Solvable potentials from below for a sech-type well in three-dimensional hyperbolic space

(a) A particle in three-dimensional hyperbolic space of curvature −1 has H = −∇² + V with V = −60 sech²r − 6 sech⁴r (ħ²/2m = 1), where r is the distance from a fixed point. E₀ < E₁ < … are its levels among radial states. Bound the first levels from below, each by its own solvable potential, and enclose the spacing E₁ − E₀.
(b) As in (a), with V = −60 sech²r − 10 sech⁴r.

Bounds are rounded outwards (lower ones down, upper ones up). Percentages and bounds on E₁ − E₀ come from the rounded numbers as printed.

(a) Here ∇²ψ = ψ″ + 2ψ′ coth r, with weight sinh²r. Put y = sech²r ∈ (0, 1], so that y′ = −2y tanh r, tanh²r = 1 − y and V = −60y − 6y².

By the min–max principle, V ≥ V₀ + C everywhere puts each level at least C above the matching level of V₀. The best V₀ can differ for each n.

Level n = 0. The Pöschl–Teller potential V₀ = −1634y/25 has levels eₙ = 1 − (33/5 − 2n)² for n < 33/10, and a continuum from 1. Since
  V − V₀ + 16/25 = 16/25 + 134y/25 − 6y² = (1 − y)(16/25 + 6y) ≥ 0
min–max gives E₀ ≥ −1064/25 − 16/25 = −216/5.

Level n = 1. The Pöschl–Teller potential V₀ = −4209y/64 has levels eₙ = 1 − (53/8 − 2n)² for n < 53/16, and a continuum from 1. Since
  V − V₀ + 1/4 = 1/4 + 369y/64 − 6y² = (1 − y)(15/64 + 6y) + 1/64 ≥ 0
min–max gives E₁ ≥ −1305/64 − 1/4 = −1321/64.

Level n = 2. The Pöschl–Teller potential V₀ = −26469y/400 has levels eₙ = 1 − (133/20 − 2n)² for n < 133/40, and a continuum from 1. Since
  V − V₀ = 2469y/400 − 6y² = y(2469/400 − 6y) ≥ 0
min–max gives E₂ ≥ −2409/400.

Upper bounds. The eigenvalues of H on any two-dimensional subspace, its Ritz values, lie above E₀ and E₁ in turn. Take φ = (sech r)^(11/2) and the orthogonal χ = (y − 3/4)φ. Matrix elements are taken as (g, Hh) = ∫(g′h′ + Vgh). Averaging over the normalized φ², ⟨yⁿ⁺¹⟩/⟨yⁿ⟩ = (2n + 9)/(2(n + 6)), so ⟨y⟩ = 3/4, ⟨y²⟩ = 33/56, ⟨y³⟩ = 429/896 and ⟨y⁴⟩ = 715/1792. Then
  (φ, Hφ) = ⟨121/4 − 361y/4 − 6y²⟩ = 121/4 − 1083/16 − 99/28 = −4589/112
  (φ, Hχ) = ⟨−363/16 + 1743y/16 − 387y²/4 − 6y³⟩ = −363/16 + 5229/64 − 12771/224 − 1287/448 = −195/224
  (χ, Hχ) = ⟨1089/64 − 7209y/64 + 819y²/4 − 429y³/4 − 6y⁴⟩ = 1089/64 − 21627/256 + 3861/32 − 184041/3584 − 2145/896 = −1983/3584
  ‖χ‖² = ⟨9/16 − 3y/2 + y²⟩ = 9/16 − 9/8 + 33/56 = 3/112
The Ritz values solve (E + 4589/112)(E + 661/32) = 12675/448, so E₀ ≤ −13805/448 − √((4551/448)² + 12675/448) < −42.28 and E₁ ≤ −13805/448 + √((4551/448)² + 12675/448) < −19.34.

So −43.20 ≤ E₀ ≤ −42.28 and −20.65 ≤ E₁ ≤ −19.34, which gives 21.63 ≤ E₁ − E₀ ≤ 23.86. Numerically (not certified) the levels are −42.285, −19.370 and −5.102, so the lower bounds −43.20, −20.65 and −6.03 miss by 4.0%, 5.6% and 4.0% of the first spacing.

(b) Put y = sech²r ∈ (0, 1], so that y′ = −2y tanh r, tanh²r = 1 − y and V = −60y − 10y².

Level n = 0. The Pöschl–Teller potential V₀ = −2491y/36 has levels eₙ = 1 − (41/6 − 2n)² for n < 41/12, and a continuum from 1. Since
  V − V₀ + 5/6 = 5/6 + 331y/36 − 10y² = (1 − y)(29/36 + 10y) + 1/36 ≥ 0
min–max gives E₀ ≥ −1645/36 − 5/6 = −1675/36.

Level n = 1. The Pöschl–Teller potential V₀ = −4473y/64 has levels eₙ = 1 − (55/8 − 2n)² for n < 55/16, and a continuum from 1. Since
  V − V₀ + 1/8 = 1/8 + 633y/64 − 10y² = (1 − y)(7/64 + 10y) + 1/64 ≥ 0
min–max gives E₁ ≥ −1457/64 − 1/8 = −1465/64.

Level n = 2. With the same comparison to V₀ = −4473y/64, min–max gives E₂ ≥ −465/64 − 1/8 = −473/64.

Upper bounds. Take φ = sech⁶r and the orthogonal χ = (y − 10/13)φ. Averaging over the normalized φ², ⟨yⁿ⁺¹⟩/⟨yⁿ⟩ = 2(n + 5)/(2n + 13), so ⟨y⟩ = 10/13, ⟨y²⟩ = 8/13, ⟨y³⟩ = 112/221 and ⟨y⁴⟩ = 1792/4199. Then
  (φ, Hφ) = ⟨36 − 96y − 10y²⟩ = 36 − 960/13 − 80/13 = −44
  (φ, Hχ) = ⟨−360/13 + 1584y/13 − 1304y²/13 − 10y³⟩ = −360/13 + 15840/169 − 10432/169 − 1120/221 = −168/221
  (χ, Hχ) = ⟨3600/169 − 22080y/169 + 37896y²/169 − 1412y³/13 − 10y⁴⟩ = 3600/169 − 220800/2197 + 303168/2197 − 158144/2873 − 17920/4199 = −28368/54587
  ‖χ‖² = ⟨100/169 − 20y/13 + y²⟩ = 100/169 − 200/169 + 8/13 = 4/169
The Ritz values solve (E + 44)(E + 7092/323) = 7056/289, so E₀ ≤ −10652/323 − √((3560/323)² + 7056/289) < −45.0 and E₁ ≤ −10652/323 + √((3560/323)² + 7056/289) < −20.8.

So −46.6 ≤ E₀ ≤ −45.0 and −22.9 ≤ E₁ ≤ −20.8, which gives 22.1 ≤ E₁ − E₀ ≤ 25.8. Numerically (not certified) the levels are −45.06, −20.90 and −5.80, so the lower bounds −46.6, −22.9 and −7.4 miss by 6.4%, 8.3% and 6.6% of the first spacing.